Bounds on the spread of a π₁ hole in bromobenzene

Bromobenzene, C₆H₅Br, is the planar ring C(Br)–CH–CH–CH–CH–CH, numbered 1 to 6 in that order, with Br7 on C1. The ring atoms lie on a circle in the yz plane, with z pointing from its centre to C1 and numbers increasing from +z towards +y, and outside bonds are radial. Its bonds, and their symmetric copies, are C1–C2 = 1.40, C2–C3 = 1.40, C3–C4 = 1.40, C1–Br7 = 1.91 and C–H = 1.09 Å. Ĥ is the Coulomb Hamiltonian of 8 π electrons (68 more are frozen) in 7 orbitals: π₁² π₂² π₃² π₄² of Hartree–Fock (RHF) in cc-pVDZ, and the 3 virtual π combinations closest to the STO-3G space. Its rounded integrals define a finite-basis problem, not the continuum one. Energies are in eV, with totals counted from E(RHF) = −2802.522 Eh. The Fock levels are π₁ −14.37 (24% on C1), π₂ −11.85 (67% on Br7), π₃ −9.51, π₄ −9.05 (26% on C4), π₅ 5.92, π₆ 6.09 and π₇ 12.10. Percentages are uncertified weights of orbitals on atoms and, below, of vectors in excitations i → a of the RHF determinant (only the largest are listed).

ψ is the lowest of 260 ¹A₁ states (in C₂v). An electron is suddenly removed from π₁. Bound the probability F(t) that the ion is left less than t above ψ, from k Lanczos steps on the normalized hole state. Their diagonal and off-diagonal elements a_k and b_k are fixed by its first 2k energy moments (ψ comes from an untimed, verified diagonalization). Bounds are rounded outwards. Widths are taken from the printed bounds; other table entries, intermediate steps and diagnostics use unrounded values.

The π₁ spin orbital has occupation 0.9846, and its hole spreads over 404 ²B₁ states with mean a₁ = 14.684, against Koopmans' 14.37. The variance, b₁² = 2.820², is 30% π₃ π₄ → π₆, 20% π₃² → π₅ and 16% π₂ π₄ → π₅. By Cantelli, F(11) ≤ 2.820²/(2.820² + 3.684²) ≈ 0.370 and F(23) ≥ 8.316²/(2.820² + 8.316²) ≈ 0.896.

With a₂ = 20.659 and b₂ = 5.829, the orthonormal polynomials at t = 17 are p₁ = 2.316/2.820 = 0.8213 and p₂ = (−3.659×0.8213 − 2.820)/5.829 = −0.9993. So a line at 17 can hold at most 1/(1 + 0.8213² + 0.9993²) ≈ 0.375. It does so when the Lanczos matrix is extended to 3×3 with the diagonal element 17 − 5.829×0.8213/(−0.9993) ≈ 21.8, which gives the rounded weights 0.6028 at 12.8, 0.3741 at 17 and 0.0231 at 27.4. By the Chebyshev–Markov–Stieltjes inequalities, its weight below t, without and with that line, encloses the true one: F(17) is in [0.602, 0.977]. No gap is needed.

The chain goes on with (a, b) = (30.8, 6.9), (35.6, 13.0), …, and 32 steps take 5 ms. The table bounds F(t), and its last row the most that any cell of a fine partition of the energy axis can hold:
t | k = 1 | k = 2 | k = 4 | k = 8 | k = 16 | k = 32
11 | [0, 0.370] | [0, 0.181] | [0, 0.018] | [0, 0.004] | [0, 0.003] | [0, 0.001]
13 | [0, 0.738] | [0, 0.692] | [0, 0.619] | [0, 0.571] | [0.002, 0.356] | [0.008, 0.009]
14 | [0, 0.945] | [0.010, 0.919] | [0.430, 0.797] | [0.564, 0.773] | [0.701, 0.752] | [0.744, 0.745]
15 | [0.012, 1] | [0.217, 0.952] | [0.639, 0.813] | [0.683, 0.788] | [0.734, 0.756] | [0.744, 0.745]
16 | [0.178, 1] | [0.453, 0.966] | [0.694, 0.839] | [0.715, 0.810] | [0.740, 0.767] | [0.744, 0.746]
17 | [0.402, 1] | [0.602, 0.977] | [0.718, 0.882] | [0.731, 0.849] | [0.743, 0.805] | [0.749, 0.777]
19 | [0.700, 1] | [0.755, 0.994] | [0.758, 0.993] | [0.771, 0.987] | [0.807, 0.971] | [0.847, 0.884]
23 | [0.896, 1] | [0.901, 1] | [0.962, 0.998] | [0.972, 0.997] | [0.980, 0.995] | [0.984, 0.994]
any one line | ≤ 1 | ≤ 0.92 | ≤ 0.78 | ≤ 0.75 | ≤ 0.74 | ≤ 0.74

Diagonalization (uncertified) finds the main lines 0.74 at 13.19 (70% π₁ hole), 0.022 at 16.72 (36% π₃ π₄ → π₆), 0.075 at 17.83 (23% π₂ π₄ → π₅) and 0.12 at 19.41 (26% π₂ π₄ → π₅). The widest interval left, at t = 19, is 0.41 eV from the line at 19.41. By k = 32, at least 26% of the π₁ hole is provably outside its strongest line.

For each hole, the same bounds on F at a window's two ends bound the weight in it:
hole | occupation | a₁ | b₁ | k | heaviest Ritz line | window | weight in it
π₁ | 0.985 | 14.68 | 2.82 | 32 | 0.736 at 13.19 | 11 to 15 | [0.743, 0.745]
π₂ | 0.992 | 12.01 | 2.23 | 32 | 0.921 at 11.51 | 10 to 14 | [0.950, 0.951]
π₃ | 0.961 | 10.24 | 2.86 | 32 | 0.945 at 9.58 | 8 to 12 | [0.944, 0.945]
π₄ | 0.967 | 9.65 | 2.73 | 32 | 0.956 at 9.09 | 7 to 11 | [0.956, 0.957]